Free energy of a spin-1 Heisenberg cluster of seven sites

Quantum spins a, b, c, d, e, f, g of size 1 have H = ΣJ S·S′ = a·b + a·e + b·c + c·f + f·g + 2 (b·e + d·g + e·f). With ħ and Boltzmann's constant 1, bound F = −T ln Z at T = 3.

Bounds are rounded outwards (lower ones down, upper ones up), and the gaps between them come from the printed numbers.

There are 3⁷ = 2187 states. With X = S(S + 1) = 2, the means mₙ of Hⁿ over them are m₁ = 0, m₂ = ΣJ²XX′/3 = (5×2² + 3×4×2²)/3 = 68/3 and, with one triangle, abe, m₃ = (2/3)ΣΠ(JX) − ΣJ³XX′/6 = (2/3)(16) − 116/6 = −26/3. Exact integer traces give the next ones as 4072/3, −45970/27, 1066168/9, −24361918/81.

Adding angular momenta, b·(a + c) ≥ −3, a·e ≥ −2, 2 e·(b + f) ≥ −6, f·(c + g) ≥ −3 and 2 d·g ≥ −4, so H ≥ −18. Parallel spins give the ceiling 11.

Z/2187 is the mean over the spectrum of φ(x) = exp(−(1/3)x), whose derivatives alternate in sign. A Gauss, Radau or Lobatto rule replaces the spectrum by a few weighted nodes with the same first K moments. It fixes none, one or both of those two ends as nodes, and the others are the roots of an orthogonal polynomial. By Hermite's remainder it overestimates Z if it has a node at −18, and otherwise underestimates it.
K = 2: Radau gives (17/260) φ(−18) + (243/260) φ(34/27) ≈ 26.38 + 0.61, so F ≥ −32.958.
   Radau gives (363/431) φ(−68/33) + (68/431) φ(11) ≈ 1.674 + 0.004, so F ≤ −24.623.
K = 3: Lobatto gives 0.026662 φ(−18) + 0.86262 φ(−225/263) + 0.1107 φ(11) ≈ 10.7562 + 1.1473 + 0.0028, so F ≥ −30.503.
   Gauss, from the roots of 102x² + 39x − 2312, gives 0.47994 φ(−4.9560) + 0.5201 φ(4.574) ≈ 2.5040 + 0.1132, so F ≤ −25.957.
K = 4: Radau, from the roots of 15017x² − 28288x − 297533, gives 0.0084402 φ(−18) + 0.58172 φ(−3.608) + 0.40984 φ(5.492) ≈ 3.4050 + 1.9365 + 0.0657, so F ≥ −28.135.
   Radau, from the roots of 10459x² + 45591x − 151366, gives 0.30465 φ(−6.564) + 0.64230 φ(2.205) + 0.053046 φ(11) ≈ 2.717 + 0.308 + 0.001, so F ≤ −26.392.
K = 5: Lobatto, from the roots of x² + 2.215x − 16.31, gives 0.003659 φ(−18) + 0.3980 φ(−5.295) + 0.5567 φ(3.080) + 0.04169 φ(11) ≈ 1.476 + 2.325 + 0.199 + 0.001, so F ≥ −27.231.
   Gauss, from the roots of x³ + 1.17486x² − 59.4331x − 17.9635, gives 0.16795 φ(−8.1756) + 0.6185 φ(−0.3009) + 0.2135 φ(7.302) ≈ 2.5628 + 0.6838 + 0.0187, so F ≤ −26.620.
K = 6: Radau, from the roots of x³ − 1.68851x² − 54.0393x + 38.7687, gives 0.001522 φ(−18) + 0.24321 φ(−6.9243) + 0.5918 φ(0.7083) + 0.1635 φ(7.905) ≈ 0.614 + 2.446 + 0.467 + 0.012, so F ≥ −26.863.
   Radau, from the roots of x³ + 6.649x² − 35.57x − 97.18, gives 0.09857 φ(−9.343) + 0.5167 φ(−2.148) + 0.3575 φ(4.842) + 0.02723 φ(11) ≈ 2.220 + 1.057 + 0.071 + 0.001, so F ≤ −26.696.

Twenty traces took 4 s. Gaps are relative to −T ln 2187 − F, which is 3.66 at the last row's midpoint, and K = 11 is skipped.
K | F ≥ | F ≤ | gap
6 | −26.863 | −26.696 | 4.6%
7 | −26.764 | −26.721 | 1.2%
8 | −26.7382 | −26.7288 | 0.26%
9 | −26.7323 | −26.7304 | 0.052%
10 | −26.73117 | −26.73081 | 0.0098%
12 | −26.7309013 | −26.7308921 | 0.00025%
13 | −26.7308954 | −26.7308940 | 3.8×10⁻⁵%
For the lower bound at K = 6, the bond-by-bond floor −22 gives −26.984, and the floor −13.56 from a certified diagonalization gives −26.778.

The susceptibility has χT = tr M²e^(−H/T)/Z, with M = ΣSᶻ. The same rules bound that trace, on the spectrum weighted by M², and it is divided by the opposite bound on Z. The mean of M² over all states is ΣX/3 = 14/3, that of M²H is (2/9)ΣJXX′ = 88/9, and higher powers of H give 3356/27, 16156/27, 649004/81, 12108956/243. With K = 12:
T | F ≥ | F ≤ | χT ≥ | χT ≤
12 | −93.234 | −93.233 | 3.917 | 3.918
6 | −48.035 | −48.034 | 3.300 | 3.301
3 | −26.731 | −26.730 | 2.407 | 2.408
3/2 | −17.921 | −17.913 | 1.48 | 1.51
3/4 | −15.65 | −14.89 | 0.32 | 3.92